Solvable potentials from below for a sech-type well on the line

(a) A particle on the line has H = −d²/dx² + V with V = −20 sech²x − 4 sech⁴x (ħ²/2m = 1). E₀ < E₁ < … are its levels among even states. Bound the first levels from below, each by its own solvable potential, and enclose the spacing E₁ − E₀.
(b) As in (a), with V = −60 sech²x − 4 sech⁴x.

Bounds are rounded outwards (lower ones down, upper ones up). Percentages and bounds on E₁ − E₀ come from the rounded numbers as printed.

(a) Put y = sech²x ∈ (0, 1], so that y′ = −2y tanh x, tanh²x = 1 − y and V = −20y − 4y².

By the min–max principle, V ≥ V₀ + C everywhere puts each level at least C above the matching level of V₀. The best V₀ can differ for each n.

Level n = 0. The Pöschl–Teller potential V₀ = −594y/25 has levels eₙ = −(22/5 − 2n)² for n < 11/5, and a continuum from 0. Since
  V − V₀ + 6/25 = 6/25 + 94y/25 − 4y² = (1 − y)(6/25 + 4y) ≥ 0
min–max gives E₀ ≥ −484/25 − 6/25 = −98/5.

Level n = 1. The Pöschl–Teller potential V₀ = −3445y/144 has levels eₙ = −(53/12 − 2n)² for n < 53/24, and a continuum from 0. Since
  V − V₀ + 1/8 = 1/8 + 565y/144 − 4y² = 4y(1 − y) + (1/8 − 11y/144) ≥ 0
min–max gives E₁ ≥ −841/144 − 1/8 = −859/144.

Level n = 2. The Pöschl–Teller potential V₀ = −6177y/256 has levels eₙ = −(71/16 − 2n)² for n < 71/32, and a continuum from 0. Since
  V − V₀ = 1057y/256 − 4y² = y(1057/256 − 4y) ≥ 0
min–max gives E₂ ≥ −49/256.

Upper bounds. The eigenvalues of H on any two-dimensional subspace, its Ritz values, lie above E₀ and E₁ in turn. Take φ = (sech x)^(5/2) and the orthogonal χ = (y − 5/6)φ. Matrix elements are taken as (g, Hh) = ∫(g′h′ + Vgh). Averaging over the normalized φ², ⟨yⁿ⁺¹⟩/⟨yⁿ⟩ = (2n + 5)/(2(n + 3)), so ⟨y⟩ = 5/6, ⟨y²⟩ = 35/48, ⟨y³⟩ = 21/32 and ⟨y⁴⟩ = 77/128. Then
  (φ, Hφ) = ⟨25/4 − 105y/4 − 4y²⟩ = 25/4 − 175/8 − 35/12 = −445/24
  (φ, Hχ) = ⟨−125/24 + 265y/8 − 335y²/12 − 4y³⟩ = −125/24 + 1325/48 − 11725/576 − 21/8 = −337/576
  (χ, Hχ) = ⟨625/144 − 1775y/48 + 626y²/9 − 403y³/12 − 4y⁴⟩ = 625/144 − 8875/288 + 10955/216 − 2821/128 − 77/32 = −703/3456
  ‖χ‖² = ⟨25/36 − 5y/3 + y²⟩ = 25/36 − 25/18 + 35/48 = 5/144
The Ritz values solve (E + 445/24)(E + 703/120) = 113569/11520, so E₀ ≤ −61/5 − √((761/120)² + 113569/11520) < −19.27 and E₁ ≤ −61/5 + √((761/120)² + 113569/11520) < −5.12.

So −19.60 ≤ E₀ ≤ −19.27 and −5.97 ≤ E₁ ≤ −5.12, which gives 13.30 ≤ E₁ − E₀ ≤ 14.48. Numerically (not certified) the levels are −19.277, −5.131 and −0.045, so the lower bounds −19.60, −5.97 and −0.20 miss by 2.3%, 5.9% and 1.1% of the first spacing.

(b) Put y = sech²x ∈ (0, 1], so that y′ = −2y tanh x, tanh²x = 1 − y and V = −60y − 4y².

Level n = 0. The Pöschl–Teller potential V₀ = −255y/4 has levels eₙ = −(15/2 − 2n)² for n < 15/4, and a continuum from 0. Since
  V − V₀ + 1/4 = 1/4 + 15y/4 − 4y² = (1 − y)(1/4 + 4y) ≥ 0
min–max gives E₀ ≥ −225/4 − 1/4 = −113/2.

Level n = 1. With the same comparison to V₀ = −255y/4, min–max gives E₁ ≥ −121/4 − 1/4 = −61/2.

Level n = 2. The Pöschl–Teller potential V₀ = −40044y/625 has levels eₙ = −(188/25 − 2n)² for n < 94/25, and a continuum from 0. Since
  V − V₀ = 2544y/625 − 4y² = y(2544/625 − 4y) ≥ 0
min–max gives E₂ ≥ −7744/625.

Upper bounds. Take φ = (sech x)^(11/2) and the orthogonal χ = (y − 11/12)φ. Averaging over the normalized φ², ⟨yⁿ⁺¹⟩/⟨yⁿ⟩ = (2n + 11)/(2(n + 6)), so ⟨y⟩ = 11/12, ⟨y²⟩ = 143/168, ⟨y³⟩ = 715/896 and ⟨y⁴⟩ = 12155/16128. Then
  (φ, Hφ) = ⟨121/4 − 361y/4 − 4y²⟩ = 121/4 − 3971/48 − 143/42 = −6259/112
  (φ, Hχ) = ⟨−1331/48 + 5951y/48 − 1171y²/12 − 4y³⟩ = −1331/48 + 65461/576 − 167453/2016 − 715/224 = −451/1344
  (χ, Hχ) = ⟨14641/576 − 87241y/576 + 17173y²/72 − 1307y³/12 − 4y⁴⟩ = 14641/576 − 959651/6912 + 2455739/12096 − 934505/10752 − 12155/4032 = −1177/3584
  ‖χ‖² = ⟨121/144 − 11y/6 + y²⟩ = 121/144 − 121/72 + 143/168 = 11/1008
The Ritz values solve (E + 6259/112)(E + 963/32) = 18491/1792, so E₀ ≤ −19259/448 − √((5777/448)² + 18491/1792) < −56.27 and E₁ ≤ −19259/448 + √((5777/448)² + 18491/1792) < −29.69.

So −56.50 ≤ E₀ ≤ −56.27 and −30.50 ≤ E₁ ≤ −29.69, which gives 25.77 ≤ E₁ − E₀ ≤ 26.81. Numerically (not certified) the levels are −56.278, −29.703 and −11.650, so the lower bounds −56.50, −30.50 and −12.40 miss by 0.84%, 3.0% and 2.8% of the first spacing.